The spatial extent of triplet PH from energy bounds alone

PH has a bond of 1.43 Å, with z pointing from P to H. Ĥ is the Coulomb Hamiltonian of 6 electrons (10 more are frozen) in 9 orbitals: 4σ² 5σ² 2π² of Hartree–Fock (ROHF) in cc-pVTZ, and the 5 virtual combinations with the largest summed exchange integrals with them. Its rounded integrals define a finite-basis problem, not the continuum one. Energies are in mEh, with totals counted from E(ROHF) = −341.290 Eh. The spin-averaged Fock levels are 4σ −770 (76% on P), 5σ −456 (69% on P), 2π −158 (100% on P), 6σ 637, 1δ 762 and 3π 812. Percentages are uncertified weights of orbitals on atoms and, below, of vectors in excitations i → a of the ROHF determinant (only the largest are listed).

ψ is the lowest of 852 ³A₂ states (in C₂v), and A is the spatial extent, Σr² over the 6 active electrons, about the centre of nuclear charge (in a₀²). Operators are projected on these states. Enclose ⟨A⟩ in ψ from the concavity of the lowest energy of Ĥ + λA, using a sharp floor under the second level and these trial states, found anew at each λ in fixed orbitals: configuration interaction truncated by excitation rank. Bounds are rounded outwards. Widths are taken from the printed bounds; other table entries, intermediate steps and diagnostics use unrounded values.

As exceptions, the worked example's bounds on ⟨A⟩, its δ, each λ* and ratios quoted in the text come from the printed numbers. The Ritz bound U is rounded up, and Temple's L down.

Shell by shell, ROHF gives 2×4.785 (4σ) + 2×6.747 (5σ) + 2×6.474 (2π) ≈ 36.01. A's spectrum lies between A₋ = 23.3 and A₊ = 39.4. With ψ as a trial state, the lowest ³A₂ level of Ĥ + λ(A − 36) obeys E₀(λ) ≤ E₀(0) + λ(⟨A⟩ − 36). So ⟨A⟩ is enclosed by a Ritz bound U ≥ E₀(0) and Temple's L = E − σ²/(β − E) ≤ E₀(±λ), where E and σ are a trial state's mean energy and spread. β is the second level (at λ = 0, 85% 5σ → 6σ) rounded down, and is proved by an untimed Cholesky factorization after lifting the lowest state. λ is in mEh per a₀².

CISD (108 functions) has U = −61.31. At λ = 50, L = −72.761 − 78.604²/(471 + 72.761) ≈ −84.13, so ⟨A⟩ ≥ 36 + (−84.13 + 61.31)/50 ≈ 35.54. At λ = −50, L = −62.052 − 70.797²/(707 + 62.052) ≈ −68.57, so ⟨A⟩ ≤ 36 + (−61.31 + 68.57)/50 ≈ 36.15.
λ | E | σ | β | L | ⟨A⟩
−200 | −123.56 | 92.8 | 844 | −132.46 | ≤ 36.36
−100 | −73.50 | 76.4 | 799 | −80.19 | ≤ 36.19
−50 | −62.05 | 70.8 | 707 | −68.57 | ≤ 36.15
−20 | −60.24 | 69.8 | 639 | −67.20 | ≤ 36.30
−10 | −60.54 | 70.0 | 616 | −67.79 | ≤ 36.65
0 | −61.32 | 70.5 | 593 | −68.93 | –
10 | −62.58 | 71.4 | 569 | −70.66 | ≥ 35.06
20 | −64.34 | 72.7 | 545 | −73.01 | ≥ 35.41
50 | −72.76 | 78.6 | 471 | −84.13 | ≥ 35.54
100 | −98.03 | 95.7 | 344 | −118.73 | ≥ 35.42
200 | −198.27 | 149 | 51 | −287.32 | ≥ 34.86

Summed over excited states, the uncertified curvature −E₀″(0) is χ = 2×0.358²/907 (49% 2π → 3π) + 2×1.10²/967 (69% 4σ → 6σ) + 2×0.595²/1091 (47% 5σ² → 2π 3π) + 2×0.767²/1099 (65% 4σ → 6σ) + … ≈ 0.00508. If the uncertainty δ = U − L(0) = 7.62 and χ stayed constant, ±λ would give a width of 2δ/λ + χλ, which is least, 0.56, at λ* = √(15.24/0.00508) ≈ 55. Of the actual 0.61, rounding aside, about 47% comes from the errors of L, 42% from curvature and the rest from the error of U. Upper bounds E cannot replace L: doing so at λ = ±1 would claim [35.8957, 35.9005], and miss the true 35.8918.

For each trial space, trying round λ in a range set by λ*, the excitation gap and A's spread, and with the width in units of 0.120, the distance from ROHF's 36.012 to the uncertified true 35.892:
trial | dimension | ms each | δ | λ* | best λ tried | lower | upper | width
ROHF | 1 | <0.1 | 180 | 270 | 100, −200 | 32.1 | 37.3 | 43
CIS | 15 | 0.4 | 140 | 230 | 100, −200 | 33.4 | 36.8 | 28
CISD | 108 | 1 | 7.6 | 55 | ±50 | 35.54 | 36.15 | 5.1
CISDT | 398 | 16 | 2.4 | 31 | 20, −50 | 35.70 | 36.05 | 2.9
CISDTQ | 720 | 79 | 0.023 | 3.0 | ±2 | 35.874 | 35.909 | 0.29
CISDTQ5 | 840 | 110 | 0.0026 | 1.0 | ±1 | 35.886 | 35.897 | 0.092

From CISD to CISDTQ5, δ shrinks 2900-fold and the width 55-fold. The ROHF value, 36.0123, is first excluded by CISDTQ, and CISDTQ5 proves that correlation in this space lowers ⟨A⟩ by 0.115 to 0.127 a₀². Of the uncertified shift, −0.120, changes of occupation (chiefly 4σ −0.024, 5σ −0.029, 6σ +0.019, 1δ +0.023 and 3π +0.017) supply −0.098. The other −0.022 is off-diagonal, A_pq times the density matrix, with its largest terms from 4σ–6σ (2×0.985×(−0.0141) ≈ −0.028) and 4σ–5σ (2×0.739×0.00311 ≈ 0.0046).

Varying P–H, with new orbitals but λ kept near its best value above, CISDTQ5 gives:
P–H | ROHF value | β − U | δ | λ | lower | upper
1.20 Å | 33.58 | 825 | 0.0014 | ±2 | 33.4990 | 33.5022
1.43 Å | 36.01 | 656 | 0.0026 | ±1 | 35.886 | 35.897
1.70 Å | 39.37 | 462 | 0.0048 | ±0.5 | 39.131 | 39.164
1.90 Å | 42.24 | 362 | 0.0072 | ±0.5 | 41.849 | 41.909
2.30 Å | 49 | 238 | 0.015 | ±0.5 | 48.00 | 48.17

So ⟨A⟩ rises at each step from 1.20 Å to 2.30 Å.